Order of two Bloch levels at Z in a tetragonal lattice with space group P4/mbm

A particle in the infinite continuum has H = −∇² + V, with

V = −0.1 C₁ − 0.05 C₂
C₁ = cos z
C₂ = sin 2x sin y cos z − sin x sin 2y cos z

The coordinates are the phases bᵢ·r of the cell's reciprocal basis, so ∇² = ∂x² + ∂y² + 0.75∂z², with energies in units of ħ²b₁²/2m. Reciprocal vectors G = (h, j, l) have integer entries, and |G|² = h² + j² + 0.75l².

At Bloch vector k = (0, 0, 1/2), sector A is even under (x, y, z) → (−x + π, y + π, z) and (−y + π, −x + π, z), and odd under (x, y, −z). Sector B is even under (−x + π, y + π, z), (y + π, x + π, z) and (x, y, −z). Bound their lowest levels, E_A and E_B, and Δ = E_B − E_A.

Bounds are rounded outwards (lower ones down, upper ones up). Percentages and bounds on Δ come from the printed numbers.

Term by term V ≥ −(0.1×1 + 0.05×2) = −0.2, and subdividing the cell proves V ≥ v = −0.177.

Sector A has symmetrized waves of kinetic energy 0.1875, 1.6875, 2.1875, …, of which six are needed.

function | kinetic energy t | mean square
f₁ = sin(z/2) | 0.1875 | 1/2
f₂ = sin(3z/2) | 1.6875 | 1/2
f₃ = sin(5z/2) | 4.6875 | 1/2
f₄ = sin 2x sin y sin(z/2) − sin x sin 2y sin(z/2) | 5.1875 | 1/4
f₅ = sin 2x sin y sin(3z/2) − sin x sin 2y sin(3z/2) | 6.6875 | 1/4
f₆ = sin 2x sin y sin(5z/2) − sin x sin 2y sin(5z/2) | 9.6875 | 1/4

C₁f₁ = −(1/2) f₁ + (1/2) f₂
C₂f₁ = −(1/2) f₄ + (1/2) f₅
Vf₁ = 0.05 f₁ − 0.05 f₂ + 0.025 f₄ − 0.025 f₅
C₁f₂ = (1/2) f₁ + (1/2) f₃
C₂f₂ = (1/2) f₄ + (1/2) f₆
Vf₂ = −0.05 f₁ − 0.05 f₃ − 0.025 f₄ − 0.025 f₆

So f₁ has energy θ = 0.1875 + 0.05 = 0.2375, and squared couplings (after normalization) w₂ = 0.05² = 0.0025, w₄ = 0.025²/2 = 0.0003125 and w₅ = 0.025²/2 = 0.0003125. Orthogonal to f₁ and f₂, H ≥ t + v ≥ 2.1875 − 0.177 = 2.0105. So E = 0.2356 is a lower bound if the Schur complement of H − E on f₁ and f₂ is nonnegative. Each other function lowers that by at most the product of its couplings over t + v − E, which leaves 1/2 × [[a, b], [b, c]], with
a = 0.0019 − 0.0003125/4.7749 − 0.0003125/6.2749 ≥ 0.00178
c = 1.4519 − 0.0025/4.2749 − 0.0003125/4.7749 − 0.0003125/9.2749 ≥ 1.45121
|b| = |−0.05 + 0.0003125/4.7749| ≤ 0.04994
As a > 0 and ac ≥ b², E_A ≥ 0.2356. From above, f₁ + u f₂ has energy (0.2375 − 0.1 u + 1.6875 u²)/(1 + u²), and u = 0.034 gives E_A ≤ 0.2358.

Sector B starts at t = 0.1875, 1.6875, 2.1875, …, of which six are needed.

function | t | mean square
g₁ = cos(z/2) | 0.1875 | 1/2
g₂ = cos(3z/2) | 1.6875 | 1/2
g₃ = cos(5z/2) | 4.6875 | 1/2
g₄ = sin 2x sin y cos(z/2) − sin x sin 2y cos(z/2) | 5.1875 | 1/4
g₅ = sin 2x sin y cos(3z/2) − sin x sin 2y cos(3z/2) | 6.6875 | 1/4
g₆ = sin 2x sin y cos(5z/2) − sin x sin 2y cos(5z/2) | 9.6875 | 1/4

C₁g₁ = (1/2) g₁ + (1/2) g₂
C₂g₁ = (1/2) g₄ + (1/2) g₅
Vg₁ = −0.05 g₁ − 0.05 g₂ − 0.025 g₄ − 0.025 g₅
C₁g₂ = (1/2) g₁ + (1/2) g₃
C₂g₂ = (1/2) g₄ + (1/2) g₆
Vg₂ = −0.05 g₁ − 0.05 g₃ − 0.025 g₄ − 0.025 g₆

Here θ = 0.1875 − 0.05 = 0.1375, and w₂ = 0.05² = 0.0025, w₄ = 0.025²/2 = 0.0003125 and w₅ = 0.025²/2 = 0.0003125. Keeping g₁ and g₂, with E = 0.1357 below 2.1875 − 0.177:
a = 0.0018 − 0.0003125/4.8748 − 0.0003125/6.3748 ≥ 0.00168
c = 1.5518 − 0.0025/4.3748 − 0.0003125/4.8748 − 0.0003125/9.3748 ≥ 1.55113
|b| = |−0.05 − 0.0003125/4.8748| ≤ 0.05007
As a > 0 and ac ≥ b², E_B ≥ 0.1357. From above, g₁ + u g₂ has energy (0.1375 − 0.1 u + 1.6875 u²)/(1 + u²), and u = 0.032 gives E_B ≤ 0.1359.

So far −0.1001 ≤ Δ ≤ −0.0997, which already puts B lower. Now let P project on a sector's n functions of least kinetic energy, listed above or not. Ritz's upper bound ignores the rest. Schur's lower bound keeps the couplings to them, but lowers V to −0.177 among them. Aronszajn's lowers W = V + 0.177 ≥ 0 to WP(PWP)⁻¹PW, and also bounds the second level, which Temple's inequality needs.

sector | n | Ritz (upper) | Schur | Aronszajn | Temple | (upper − best lower)/splitting | time
A | 1 | 0.2375 | 0.2354 | 0.2354 | 0.2350 | 2.1% | 4 ms
A | 3 | 0.23578 | 0.23566 | 0.23566 | 0.23536 | 0.12% | 4 ms
A | 7 | 0.235720 | 0.235670 | 0.235670 | 0.235507 | 0.050% | 4 ms
A | 16 | 0.23567151 | 0.23567150 | 0.23567150 | 0.23567150 | 1.0×10⁻⁵% | 5 ms
B | 1 | 0.1375 | 0.1355 | 0.1355 | 0.1352 | 2.0% | 4 ms
B | 3 | 0.13589 | 0.13577 | 0.13577 | 0.13547 | 0.12% | 4 ms
B | 7 | 0.135822 | 0.135771 | 0.135771 | 0.135616 | 0.051% | 4 ms
B | 16 | 0.13577297 | 0.13577296 | 0.13577296 | 0.13577295 | 1.0×10⁻⁵% | 5 ms

Hence −0.09989855 ≤ Δ ≤ −0.09989853, and B is lower. Among all the levels at this k (uncertified), E_A is band 2 and E_B is band 1.

First-order perturbation theory gives Δ = −0.1. Second order gives 0.2375 − 0.0025/1.5 − 0.0003125/5 − 0.0003125/6.5 ≈ 0.2357228 for A, which is provably too high, by about 0.051% of |Δ|. For B it gives 0.1375 − 0.0025/1.5 − 0.0003125/5 − 0.0003125/6.5 ≈ 0.1357228, which is provably too low, by about 0.050% of |Δ|.

Against E_A ≈ 0.23567151, at n = 7 the Ritz value, 0.23571907, is 0.00004756 too high and the Schur bound, 0.23567018, is 0.00000133 too low. The omitted part of the state has mean kinetic energy 6.7 and mean potential −0.003 (uncertified), where the bound assumes −0.177. Giving every omitted function the least of their kinetic energies, 5.6875, makes the Schur bound 0.23566089, which multiplies its error by 8.0. Using the floor −0.2 instead makes the Schur bound 0.23567000, which multiplies its error by 1.1.